Lowest level of a quantum-well structure with 250 meV barriers

In this cross-section the outer rectangles reach to infinity. The inner columns are 3, 5 and 8 nm wide, and the inner rows, from the top, 8, 8 and 4 nm high.

  1   [2]   3    4    5
  6   [7]  [8]  [9] [10]
[11] [12] [13] [14]  15
 16  [17]  18  [19]  20
 21   22   23  [24]  25

Brackets mark the well material, with V = 0 and effective mass m = 0.067. Elsewhere V = 250 meV and m = 0.092. Bound the lowest level E of −∇·c∇ + V in the plane, where c = (38.1/m) meV·nm², and its binding energy below the continuum of the quantum wells. Then bound the probabilities of some well-occupied rectangles.

Bounds, including those on the binding energy and probabilities, are rounded outwards (lower ones down, upper ones up). Gaps, binding energies and the probabilities' ranges come from the printed bounds.

In meV and nm, c = 568.7 in the well and 414.1 outside. Motion along any one column or row costs at least that line's one-dimensional lowest level ε.

line | well widths | ε ≥
column 1, 6, 11, 16, 21 | 8 nm | 41.9
column 2, 7, 12, 17, 22 | unbounded | 0
column 3, 8, 13, 18, 23 | 16 nm | 14.6
column 4, 9, 14, 19, 24 | unbounded | 0
column 5, 10, 15, 20, 25 | 8 nm | 41.9
row 1, 2, 3, 4, 5 | 3 nm | 125.4
row 6, 7, 8, 9, 10 | unbounded | 0
row 11, 12, 13, 14, 15 | unbounded | 0
row 16, 17, 18, 19, 20 | 3 nm and 8 nm | 41.9
row 21, 22, 23, 24, 25 | 8 nm | 41.9

The outermost lines put the continuum's edge between 41.9496 and 41.9497. With ε as the potential along the other axis, and the smaller c throughout, the adiabatic bound is E ≥ 12.7 by columns and 9.1 by rows. Hard walls around a 16×16 nm rectangle give E ≤ 568.7×π²/128 ≤ 43.9, too high to show binding.

Hersch's method gives each shared border its own number p, and adds p∫ψ² over that border to the energy on one side and −p∫ψ² on the other, which changes nothing in total. Each rectangle then separates into intervals with these Robin coefficients at their ends (c∂ψ/∂n + pψ = 0), and E is at least the lowest rectangle's level. The table gives each interval's two coefficients and its ground state, with rounded constants and coordinates measured within the rectangle, and adds up the exact levels, each rounded down.

rectangle | x ends: ground state | y ends: ground state | level ≥
1 | (open, −305): exp(0.736x) | (−20, open): exp(−0.0483y) | 250 − 224.7 − 1.0 = 24.3
2 | (305, 55): cos(0.393x − 0.94) | (−190, open): exp(−0.334y) | 87.8 − 63.5 = 24.3
3 | (−55, −20): cosh(0.204(5−x) − 0.24) | (−295, open): exp(−0.712y) | 250 − 17.3 − 210.2 = 22.5
4 | (20, 45): cos(0.131x − 0.35) | (−310, open): exp(−0.749y) | 250 + 7.0 − 232.1 = 24.9
5 | (−45, open): exp(−0.109x) | (−300, open): exp(−0.724y) | 250 − 4.9 − 217.4 = 27.7
6 | (open, −245): exp(0.592x) | (−180, 20): cosh(0.435(8−y) + 0.11) | 250 − 145.0 − 78.5 = 26.5
7 | (245, −70): sin(0.194x + 0.42) | (−45, 190): sin(0.0567(8−y) + 0.17) | 21.4 + 1.8 = 23.2
8 | (70, 0): cos(0.142(5−x)) | (−15, 295): sin(0.140(8−y) + 0.26) | 11.5 + 11.1 = 22.6
9 | (0, 80): cos(0.112x) | (5, 310): sin(0.166(8−y) + 0.30) | 7.1 + 15.6 = 22.7
10 | (−80, open): exp(−0.141x) | (160, 300): sin(0.248(8−y) + 0.44) | −11.3 + 34.8 = 23.5
11 | (open, −85): exp(0.149x) | (275, 180): sin(0.250y + 0.48) | −12.8 + 35.4 = 22.6
12 | (85, −50): sin(0.0833x + 0.51) | (185, 45): sin(0.183y + 0.51) | 3.9 + 19.0 = 22.9
13 | (50, −10): cos(0.106x − 0.69) | (245, 15): sin(0.169y + 0.37) | 6.3 + 16.2 = 22.5
14 | (10, 260): sin(0.166(8−x) + 0.35) | (90, −5): cos(0.110y − 0.96) | 15.6 + 6.9 = 22.5
15 | (−260, open): exp(−0.628x) | (−85, −160): cosh(0.391y − 0.58) | 250 − 163.3 − 63.4 = 23.3
16 | (open, −135): exp(0.326x) | (220, −275): cosh(0.665y + 1.1) | 250 − 44.1 − 183.1 = 22.8
17 | (135, 120): cos(0.366x − 0.58) | (370, −185): sinh(0.306y + 0.51) | 76.2 − 53.1 = 23.1
18 | (−120, −160): cosh(0.437x − 0.80) | (75, −245): cosh(0.597y + 0.31) | 250 − 79.3 − 147.6 = 23.1
19 | (160, 330): sin(0.251(8−x) + 0.41) | (105, −90): sinh(0.148y + 1.1) | 35.7 − 12.5 = 23.2
20 | (−330, open): exp(−0.797x) | (80, 85): cos(0.296y − 0.58) | 250 − 263.0 + 36.3 = 23.3
21 | (open, −210): exp(0.507x) | (open, −220): exp(0.531y) | 250 − 106.5 − 116.9 = 26.6
22 | (210, 200): cos(0.512x − 0.78) | (open, −370): exp(0.893y) | 250 + 108.6 − 330.6 = 28.0
23 | (−200, −295): cosh(0.718x − 0.82) | (open, −75): exp(0.181y) | 250 − 213.5 − 13.6 = 22.9
24 | (295, 295): sin(0.272x + 0.48) | (open, −105): exp(0.185y) | 42.0 − 19.4 = 22.6
25 | (−295, open): exp(−0.712x) | (open, −80): exp(0.193y) | 250 − 210.2 − 15.5 = 24.3

Hence E ≥ 22.5, set by rectangles 3, 13 and 14. Subdividing tightens this. Each row below uses the optimal p on its grid for the lower bound, and Rayleigh–Ritz with piecewise biquadratic functions for the upper one. Those end in exponential tails.

parts per inner side | per open side | numbers p | lower | upper | gap/binding | time
1 | 1 | 40 | 22.82 | 25.76 | 16% | 10 ms
2 | 2 | 180 | 23.33 | 23.79 | 2.5% | 30 ms
4 | 4 | 760 | 23.535 | 23.636 | 0.55% | 0.1 s
8 | 8 | 3120 | 23.601 | 23.628 | 0.15% | 0.5 s
16 | 17 | 13284 | 23.6200 | 23.6267 | 0.037% | 3.4 s

It binds by 18.3229 to 18.3297 meV (the table divides by the first), where the adiabatic bound allows 29.3 and the certificate 19.5.

Add a potential ±v where the ground state has probability P. As a trial state it gives E(±v) ≤ E ± vP, so with E ≤ 23.6267, Hersch's lower bounds on E(+v) and E(−v) confine P.

place | v | E(+v) ≥ | E(−v) ≥ | proved range of P | best trial state
14 | 2 | 24.0713 | 23.1104 | 22.2% to 25.9% | 24.0%
9 | 2 | 24.0059 | 23.1746 | 18.9% to 22.7% | 20.8%
13 | 2 | 23.9696 | 23.2210 | 17.1% to 20.3% | 18.7%
8 | 2 | 23.8864 | 23.3055 | 12.9% to 16.1% | 14.5%
the barrier | 5 | 23.7017 | 23.4988 | 1.5% to 2.6% | 2.0%